Delsarte–Yudin bounds for 114 axes on ℝP³ with the long-range repulsion −r

N = 114 undirected axes in ℝ⁴ act as classical particles. Two at an angle θ have the distance r = sin θ. (As unit quaternions they are orientations of a rigid body, and θ is half the rotation angle.) The energy E sums −r over all 6441 pairs, and E₀ is its minimum.

Bounds are rounded outwards (lower ones down, upper ones up). Gaps come from the printed bounds, and shares of the gap are rounded so that they add up.

With t = cos²θ, a pair has f(t) = −(1 − t)^(1/2). The zonal polynomials of ℝP³ are P₁ = (4t − 1)/3, P₂ = (16t² − 12t + 1)/5, P₃ = (64t³ − 80t² + 24t − 1)/7, P₄ = (256t⁴ − 448t³ + 240t² − 40t + 1)/9, P₅ = (1024t⁵ − 2304t⁴ + 1792t³ − 560t² + 60t − 1)/11, … By the addition theorem, each structure factor S_k = 1 + (1/57) Σ_pairs P_k(t) is a sum of squares. For h = Σ c_k P_k,
E = 6498 c₀ − 57 h(1) + Σ_pairs (f − h) + 57 Σ_(k≥1) c_k S_k,
so E₀ ≥ 6498 c₀ − 57 h(1) if h ≤ f and c₁, c₂, … ≥ 0.

Where should h touch f? The uniform moments are ⟨t^j⟩ = 1/4, 1/8, 5/64, 7/128, 21/512, 33/1024, 429/16384, … If S₁ to S_m vanished, a particle's 113 partners would have Σ t^j = 114⟨t^j⟩ − 1 = 55/2, 53/4, 253/32, 335/64, 941/256, 1369/512, 16261/8192, … up to j = m. Rule m, the Gauss or Radau quadrature for these sums, puts w partners at each root t of a polynomial. As f's derivatives are nonnegative, its Hermite interpolant there is an h ≤ f. Each has c_k ≥ 0, and proves E₀ ≥ 57 Σ w f. The last column is the rule's own 1 + Σ w P_(m+1)(t), which no real configuration can make negative. All entries are calculated from the unrounded t and w.
m | polynomial | t (w) | f(t) | lower bound | S_(m+1)
1 | 226t − 55 | 0.243 (113) | −0.8698 | −5602.7 | −21
2 | t(110t − 53) | 0 (55.92), 0.482 (57.08) | −1.000, −0.7198 | −5529.6 | −14
3 | 832t² − 594t + 47 | 0.091 (80.6), 0.623 (32.4) | −0.9536, −0.6137 | −5514.55 | −9.6
4 | t(752t² − 704t + 123) | 0 (36.61), 0.232 (55.71), 0.704 (20.68) | −1.000, −0.8761, −0.5443 | −5510.51 | −6.4
5 | 2528t³ − 2880t² + 780t − 29 | 0.044 (58.63), 0.349 (39.39), 0.747 (14.98) | −0.9777, −0.8071, −0.5035 | −5509.379 | −3.3
6 | t(464t³ − 600t² + 210t − 17) | 0 (25.15), 0.116 (44.79), 0.415 (30.26), 0.763 (12.81) | −1.000, −0.9403, −0.7651, −0.4872 | −5509.1473 | 0.79
At m = 7, 1280t⁴ − 1568t³ + 480t² − 20t − 1 has a root outside (0, 1). Rule 6 has S₈ = 8.0, S₉ = −4.6, S₁₀ = 1.2, S₁₁ = 0.91, S₁₂ = 1.1.

For an explicit h of degree 4, round the nodes to 0, 0.2, 0.2, 0.7, 0.7 (doubled where h is tangent). Calculated unrounded and shown to 6 decimals, f's divided differences are
order 0: −1, −0.894427, −0.894427, −0.547723, −0.547723
order 1: 0.527864, 0.559017, 0.693409, 0.912871
order 2: 0.155765, 0.268785, 0.438923
order 3: 0.161457, 0.340278
order 4: 0.255458
h = −1 + 0.527864t + 0.155765t(t − 0.2) + 0.161457t(t − 0.2)² + 0.255458t(t − 0.2)²(t − 0.7)
= −1 + 0.496017t + 0.172929t² − 0.119547t³ + 0.255458t⁴
= −0.849749 + 0.502673 P₁ + 0.10713 P₂ + 0.035821 P₃ + 0.008981 P₄.
Here f − h = t(t − 0.2)²(t − 0.7)² f⁽⁵⁾(ξ)/120 ≥ 0, h(1) = −0.195144 and E₀ ≥ −5510.6.

Rule 6 violates S₉ ≥ 0. Linear programs go further, with h ≤ f proved in interval arithmetic.
degree | k > 6 held at S_k ≈ 0 | nearest shells t (w) with w ≥ 0.01, uncertified | lower bound | next S_k ≤ −0.002 (k ≤ 22) | seconds
9 | 9 | 0.146 (37.12), 0.427 (28.06), 0.764 (12.54) | −5509.1319 | S₁₀ = −3.5 | 0.06
10 | 9, 10 | 0.222 (22.58), 0.449 (23.82), 0.767 (12.2) | −5509.1171 | S₁₁ = −2.1 | 0.07
11 | 9, 10, 11 | 0.295 (18.55), 0.471 (18.79), 0.768 (11.96) | −5509.1093 | S₁₄ = −1.7 | 0.07
14 | 9, 10, 11, 14 | 0.304 (18.21), 0.474 (18.11), 0.768 (11.94) | −5509.1087 | S₁₇ = −1.3 | 0.08
22 | 9, 10, 11, 14, 17, 18 | 0.309 (17.83), 0.475 (17.82), 0.768 (11.93) | −5509.1086 | – | 0.1

The best of 493 numerical descents has, numerically, 59 kinds of site, with t from 0 to 0.829. Its verified energy gives −5509.1086 ≤ E₀ ≤ −5509.0557. Random positions average −5467.29, so the correlation energy (the amount that the upper bound saves) is 41.77. Relative to the correlation energy, the gap is 224% at degree 1, 49% at 2, 13% at 3, 3.5% at 4, 0.77% at 5, 0.22% at 6, 0.18% at 9, 0.15% at 10, 0.13% at 11, 0.13% at 14 and 0.13% at 22.

Of the remaining gap of 0.0529, Σ (f − h) supplies 60.5% (all shares are uncertified, and from unrounded values). Here the trial's pairs are assigned to the relaxed optimum's nearest shell in t:
r | partners, relaxed | partners, trial | share of gap
0.481 | 11.9 | 12.56 | 54.0%
0.725 | 17.8 | 17.25 | 5.9%
0.831 | 17.8 | 18.35 | 0.5%
0.930 | 20.3 | 16.21 | 0.1%
0.956 | 14.8 | 17.19 | under 0.1%
0.992 | 21.6 | 18.63 | under 0.1%
1.000 | 8.72 | 12.81 | under 0.1%
The S_k supply 39.5%, with 6.7% from those that the next table leaves out. Forbidding P_k at degree 22 adds the last column to the relative gap. A 0 means zero within the solvers' tolerance.
k | c_k | relaxed S_k | trial S_k | share of gap | loss
1 | 0.506 | 0 | 2.9×10⁻⁷ | under 0.1% | 1700%
2 | 0.114 | 0 | 5.4×10⁻⁵ | 0.7% | 182%
4 | 0.0190 | 0 | 0.0013 | 2.7% | 11%
5 | 0.00685 | 0 | 0.0079 | 5.9% | 3.1%
6 | 0.00158 | 0 | 0.054 | 9.2% | 0.48%
7 | 0 | 2.1 | 2.7 | 0% | 0
8 | 0 | 3.8 | 2.6 | 0% | 0
9 | 0.000241 | 0 | 0.31 | 8.0% | 0.070%
10 | 0.000236 | 0 | 0.25 | 6.3% | 0.053%

No slack term can exceed the gap, so a ground state has every r ≥ 0.13 (by interval bounds on the last f − h; the trial's least is 0.413) and S₁ ≤ 0.0529/(57c₁) ≤ 0.0019.